Gap of a frustration-free condensate with 2 modes

N bosons with annihilators a, b have the Hamiltonian H/N, where H = 2B₁†B₁ + B₂†B₂ + 3B₃†B₃ and
B₁ = a² − ab
B₂ = a² − b²
B₃ = ab − b²
Bound the least nonzero level Δ as N → ∞.

All bounds are rounded outwards (lower ones down, upper ones up). The percentage width comes from the printed bounds.

H is a sum of positive terms hᵢⱼ, one for each pair of particles. On monomials in the creation operators it acts by differentiation, and is an integer matrix. Two particles: H = [[6,−2,−2], [−4,5,−6], [−2,−3,8]] on a²,ab,b². So a pair term has norm 11.

Upper bounds. A condensate φ on which every B vanishes has zero energy. Move one boson to an eigenvector of the weighted sum of ∇B∇Bᵀ/|φ|². That state is an eigenstate of H/N up to an error of order 1/√N, so each nonzero eigenvalue x is at least Δ. For example, by amplitudes a:b,
1:1 has [[9,−9], [−9,9]]/2, x(x − 9) = 0, so Δ ≤ 9.

Lower bounds. H² sums products of pair terms that coincide (≥ 0), share one particle (T) or are disjoint (R ≥ 0). If T + tR ≥ κH for n particles and some fixed t, averaging over the n-subsets of N particles gives T + tR(n − 3)/(N − 3) ≥ κH(N − 2)/(n − 2). For large N the left side is at most H², so Δ ≥ κ/(n − 2). For n = 3, κ is the least generalized eigenvalue away from the zero mode. On the class of connected states on which H acts:
a³,a²b,ab²,b³: H = [[18,−4,−2,0], [−12,16,−10,−6], [−6,−10,18,−18], [0,−2,−6,24]], T = [[240,−84,−16,60], [−252,266,−178,−12], [−48,−178,356,−486], [60,−4,−162,438]], 7κ³ − 332κ² + 4945κ − 22528 = 0, κ = 8.735
So Δ ≥ 8.73.
For n = 4, t = 1, κ is the least generalized eigenvalue away from the zero mode. On the class of connected states on which H acts:
a⁴,a³b,a²b²,ab³,b⁴: H = [[36,−6,−2,0,0], [−24,33,−14,−6,0], [−12,−21,34,−24,−12], [0,−6,−16,39,−36], [0,0,−2,−9,48]], T + R = [[1176,−324,−40,84,24], [−1296,1266,−660,−48,384], [−240,−990,1544,−1260,−24], [336,−48,−840,1854,−2520], [24,96,−4,−630,2136]], κ = 17.66
So Δ ≥ 8.83.

Lower bounds on Δ as n grows. Knabe's version uses only the n-particle gap ε and the pair term's norm, and the other columns are κ/(n − 2):
n | largest matrix | gap ε of H ≥ | Knabe (ε − 11)/(n − 2) | t = 0 | t = 1 | t = 100 | seconds
3 | 4 | 17.57 | 6.57 | 8.73 | 8.73 | 8.73 | 0.02
4 | 5 | 26.67 | 7.835 | 8.73 | 8.83 | 8.9955 | 0.02
5 | 6 | 35.7 | 8.23 | 8.73 | 8.87 | 8.9977 | 0.01
7 | 8 | 53.73 | 8.546 | 8.73 | 8.921 | 8.9988 | 0.02
10 | 11 | 80.75 | 8.71 | 8.73 | 8.948 | 8.99936 | 0.01
15 | 16 | 125.7 | 8.82 | 8.73 | 8.967 | 8.99962 | 0.02
25 | 26 | 215.7 | 89/10 | 8.73 | 8.981 | 8.99979 | 0.02

So 8.99979 ≤ Δ ≤ 9, a width of 0.0023% of the upper bound. A worst state (uncertified) at n = 25, t = 100 has mean composition 50:50%, against 50:50% for the best condensate above.